The saturation field of a spin-(1, ½) Heisenberg strip with two sites, one triangle and one square per cell

Each cell n ∈ ℤ has spins aₙ and bₙ of lengths 1 and ½ (ħ = 1), and

H = H₀ − h Sᶻ_total, with H₀ = Σₙ [aₙ·bₙ + 1.5 aₙ·aₙ₊₁ + aₙ·aₙ₊₂ + bₙ·bₙ₊₁].

Bracket h_sat, the least h at which the polarized state is a ground state.

Upper bounds are rounded up.

The polarized state has ⟨H₀⟩ = 1/2 + 1.5 × 1 + 1 + 1/4 = 3.25 per cell. A magnon (one spin lowered by a step) of momentum k costs an eigenvalue of h + T, where the Hermitian matrix T has

T_aa = −5.5 + 3 cos k + 2 cos 2k, T_bb = −2 + cos k, T_ab = 0.5√2.

With u = cos k, det(h + T) = h² + 4u²h + 4uh − 9.5h + 4u³ − 5u² − 13.5u + 14.5. This is h(h − 1.5) at k = 0 and h² − 9.5h + 19 at k = π. Over all k, the largest root in h occurs at k ≈ 0.623π. Below it a magnon lowers the energy, so h_sat ≥ h₁ ≈ 8.149108.

For each spin let ν = s − Sᶻ and β = S⁺/√(2s). Then, summing the quadratic form over sites, H = const + β†(h + T)β + V, with

V = Σₙ [ν(aₙ)ν(bₙ) + 1.5 ν(aₙ)ν(aₙ₊₁) + ν(aₙ)ν(aₙ₊₂) + ν(bₙ)ν(bₙ₊₁) + (h − 5.5) ν(aₙ)(ν(aₙ) − 1)/2].

Every part is nonnegative at h₁, so h_sat = h₁ exactly.

For comparison, H is the sum of the translates of

K = (1/2) (a₁·b₁ + a₂·b₂) + (3/4) (a₁·a₂ + a₂·a₃) + a₁·a₃ + b₁·b₂ − h[(1/3) (aᶻ₁ + aᶻ₂ + aᶻ₃) + (1/2) (bᶻ₁ + bᶻ₂)],

whose polarized state lies below all its states with 1, 2, 3 and 4 magnons beyond h ≈ 8.7463, 7.344, 5.745 and 4.538 respectively (no larger number needs more than the highest of these), so h_sat ≤ 8.747. Adding to K the best terms that cancel between translates gives 8.14911.

With coupling g on aₙ·bₙ + aₙ·aₙ₊₂ + bₙ·bₙ₊₁, the cluster b₁…a₄ confirms each h₁ as h_sat to 0.00001:

g | h₁ | reached at
−1 | (5 + 3√33)/4 ≈ 5.5584 | k = π
0.25 | (55 + √1857)/16 ≈ 6.1308 | k = π
0.5 | 6.3999 | k ≈ 0.770π
1.5 | 10.2878 | k ≈ 0.581π
2 | 12.5267 | k ≈ 0.561π
3 | 17.1071 | k ≈ 0.541π